Completing the square for H₄³⁺ as a piece of the triangular lattice

Nuclei 1–4, each of charge 1, are fixed in the xy plane at (0,0), (2,0), (3,1) and (5,1), with x in units of 0.5 and y in units of 0.5√3. An electron in ℝ³, at distances r₁, …, r₄ from them, has H = −½Δ − 1/r₁ − 1/r₂ − 1/r₃ − 1/r₄ in atomic units. We bound its ground energy E from below by an inequality that holds point by point.

Bounds are rounded outwards (lower ones down, upper ones up). Gaps, and the percentages of them closed, come from the printed numbers.

For any real vector field F, ‖∇ψ + Fψ‖² ≥ 0 shows that E is at least the infimum of W = V + ½div F − ½|F|², V being H's potential. With unit vectors uᵢ pointing away from the nuclei, div uᵢ = 2/rᵢ. So F = u₁ + u₂ + u₃ + u₄ cancels V exactly, but reaches |F| = 4 far away and proves only E ≥ −8.

The point group C₂h makes the sites within {1,4} and {2,3} equivalent. The distances are
site | to 1 | to 2 | to 3 | to 4
1 | 0 | 1 | 1.73 | 2.65
2 | 1 | 0 | 1 | 1.73

Keep those cusps but let F = Σ fᵢuᵢ weaken with tᵢ = rᵢ/(rᵢ + 1.2). Then V + ½div F = Σ [(fᵢ − Zᵢ)/rᵢ + ½uᵢ·∇fᵢ], Zᵢ being the charges. Tuning the coefficients, and then searching among round ones nearby, gives
f₁ = 1 − t₁ − 3t₁² − 0.5t₁t₂ + 0.5t₁t₄,
f₂ = 1 − 2t₂ − 0.5t₂² + 2.5t₂t₁ + 2t₂t₃ + t₂t₄,
and the others by symmetry. Far away every t is 1, so Σ fᵢ = 2×(−3) + 2×4 = 2 and W = −2. At some nearer points, in floating point, with W from the two rounded columns before it:
point | all tᵢ | all fᵢ | V + ½div F | ½F² | W
centroid | 0.52 0.29 0.29 0.52 | −0.29 1.08 1.08 −0.29 | −2.643 | 0.000 | −2.643
midway 1–2 | 0.29 0.29 0.52 0.64 | 0.50 1.08 1.12 −0.97 | −2.438 | 0.210 | −2.648
midway 1–3 | 0.42 0.29 0.42 0.60 | 0.12 1.10 1.13 −0.68 | −2.414 | 0.477 | −2.891
1.2 beyond 1, seen from the centroid | 0.50 0.64 0.71 0.76 | −0.22 1.71 1.95 −1.58 | −1.072 | 1.667 | −2.739
1.2 beyond 2, seen from the centroid | 0.48 0.50 0.65 0.70 | −0.13 1.48 1.59 −1.24 | −1.276 | 1.666 | −2.942
At a nucleus W stays finite, but can depend on the direction of approach: −2.80 ± 0.19 at 1 and −2.68 ± 0.47 at 2. The lowest value that a search finds is −3.152, at nucleus 2. Points prove nothing between them, so interval arithmetic covers space, up to symmetry, with about 80000 boxes, and proves W ≥ −3.16 in all of them and beyond. Hence E ≥ −3.16.

W is concave in the coefficients, so tuning them is a convex problem. The proved floors below come from unrounded coefficients, tuned with a penalty on their size and a margin far away to spare boxes; the last column is the optimum without those, on sample points and uncertified. If ten million boxes give no proof, the penalty is raised, and the table counts only the last try. Gaps are measured from the top of −2.9776 ≤ E ≤ −2.9760, which 15 Sturmian shells give in 2.1 s.
terms in fᵢ | coefficients | E ≥ | gap/(−E) | boxes | time | optimum
tᵢ | 2 | −4.25 | 43% | 7000 | 0.5 s | −4.24
up to tᵢ² | 4 | −3.74 | 26% | 7000 | 0.3 s | −3.72
up to tᵢ⁴ | 8 | −3.54 | 19% | 80000 | 0.3 s | −3.51
up to tᵢ², tᵢtⱼ | 10 | −3.071 | 3.2% | 800000 | 2.0 s | −3.069
up to tᵢ³, tᵢtⱼ | 12 | −3.039 | 2.1% | 1000000 | 3.3 s | −3.037
up to tᵢ⁴, tᵢtⱼ, tᵢ²tⱼ, tᵢtⱼ² | 26 | −3.006 | 1.0% | 2000000 | 6.2 s | −2.996

From the optimum −3.72, two more powers of tᵢ close 28% of the gap, and the products tᵢtⱼ instead close 88%. Leaving out one product and its symmetric partners lowers the optimum −3.069 to −3.138 for t₁t₂ (1 apart), −3.125 for t₁t₃ (1.73 apart), −3.102 for t₁t₄ (2.65 apart) and −3.101 for t₂t₃ (1 apart).